A two-dimensional exciton near a dielectric interface

At the distance d = 1 begins a medium with 3 times the permittivity, so v = 1/r − 0.5/√(r² + 4). In excitonic units the relative motion in the continuum plane has H = −½∇² + V, with V = −v. Enclose E, the third level with angular momentum m = 1.

Bounds are rounded outwards (lower ones down, upper ones up), and coefficients so as to raise the parabola. Gaps and percentages come from the printed numbers.

On radial functions, with measure r dr, H = −½(d²/dr² + (1/r)d/dr) + 0.5/r² + V. Near 0, v ≈ 1/r − 0.25, and far out v ≈ 0.5/r + 1/r³. Since V ≥ −1/r, the Coulomb level with two nodes, n = 7/2, gives E ≥ −1²/(2·3.5²) = −2/49. V is concave in r², so it lies below the parabola −0.01014 + 0.0000006177r² that touches at r = 74. Its frequency is ω = √0.0000012354, so E ≤ −0.01014 + 6ω ≤ −0.00347.

Some values, each from the unrounded v:
r | r·v | V | parabola
0.9 | 0.795 | −0.883 | −0.0101
3 | 0.584 | −0.195 | −0.0101
8 | 0.515 | −0.0644 | −0.0101
20 | 0.502 | −0.0251 | −0.00989
30 | 0.501 | −0.0167 | −0.00958
50 | 0.500 | −0.0100 | −0.00860
80 | 0.500 | −0.00625 | −0.00619
200 | 0.500 | −0.00250 | 0.0146

Temple's E ≥ ⟨H⟩ − variance/(ρ − ⟨H⟩) needs a floor ρ under all but three levels of m = 1. Counting nodes in a staircase below V gives ρ = −0.00707.

Lehmann's and Ritz's bounds from r (1 + (α − 2/3)r)exp(−αr), with a geometric sequence of α chosen afresh in each row. The moments (uncertified) are Ritz's, and the variance is that of the mixture with the highest Temple bound. Gaps are relative to the binding at the best upper bound.
functions | first α | ratio | ⟨r⟩ | ⟨v⟩ | variance | lower | upper | gap/binding | seconds, given the α
3 | 0.064 | 3 | 51.2 | 0.0138 | 1.0e-5 | −0.0137 | −0.0096 | 0.35 | 0.02
4 | 0.1 | 2 | 37.1 | 0.0210 | 6.0e-6 | −0.0128 | −0.0113 | 0.13 | 0.02
5 | 0.09 | 1.5 | 32.1 | 0.0256 | 6.5e-6 | −0.01238 | −0.01153 | 0.072 | 0.02
7 | 0.08 | 1.5 | 31.5 | 0.0252 | 4.6e-7 | −0.011782 | −0.011747 | 0.0030 | 0.03
10 | 0.1 | 1.3 | 31.3 | 0.0253 | 1.6e-8 | −0.0117542 | −0.0117511 | 2.6e-4 | 0.03
14 | 0.08 | 1.3 | 31.3 | 0.0253 | 2.3e-11 | −0.0117511975 | −0.0117511937 | 3.2e-7 | 0.05

So −0.0117511975 ≤ E ≤ −0.0117511937. Half of the variance comes from r < 26 with three functions, and from r < 67 with 14. Relative to the binding energy, the earlier lower bound falls short of the best upper one by 247% (Coulomb).

Some low levels:
m, level | parabola | lower | upper
0, 1 | −0.276 | −1.759878 | −1.759877
1, 1 | −0.0333 | −0.084027 | −0.084026
0, 2 | −0.01403 | −0.096613 | −0.096612
2, 1 | −0.01403 | −0.021074 | −0.021073
1, 2 | −0.00783 | −0.024619 | −0.024617
0, 3 | −0.00499 | −0.026975 | −0.026974
So 2p lies at least 0.0125 above 2s, with which 1/r makes it degenerate. The first two s levels' upper bounds give binding energies in the ratio 18, against 9 for 1/r.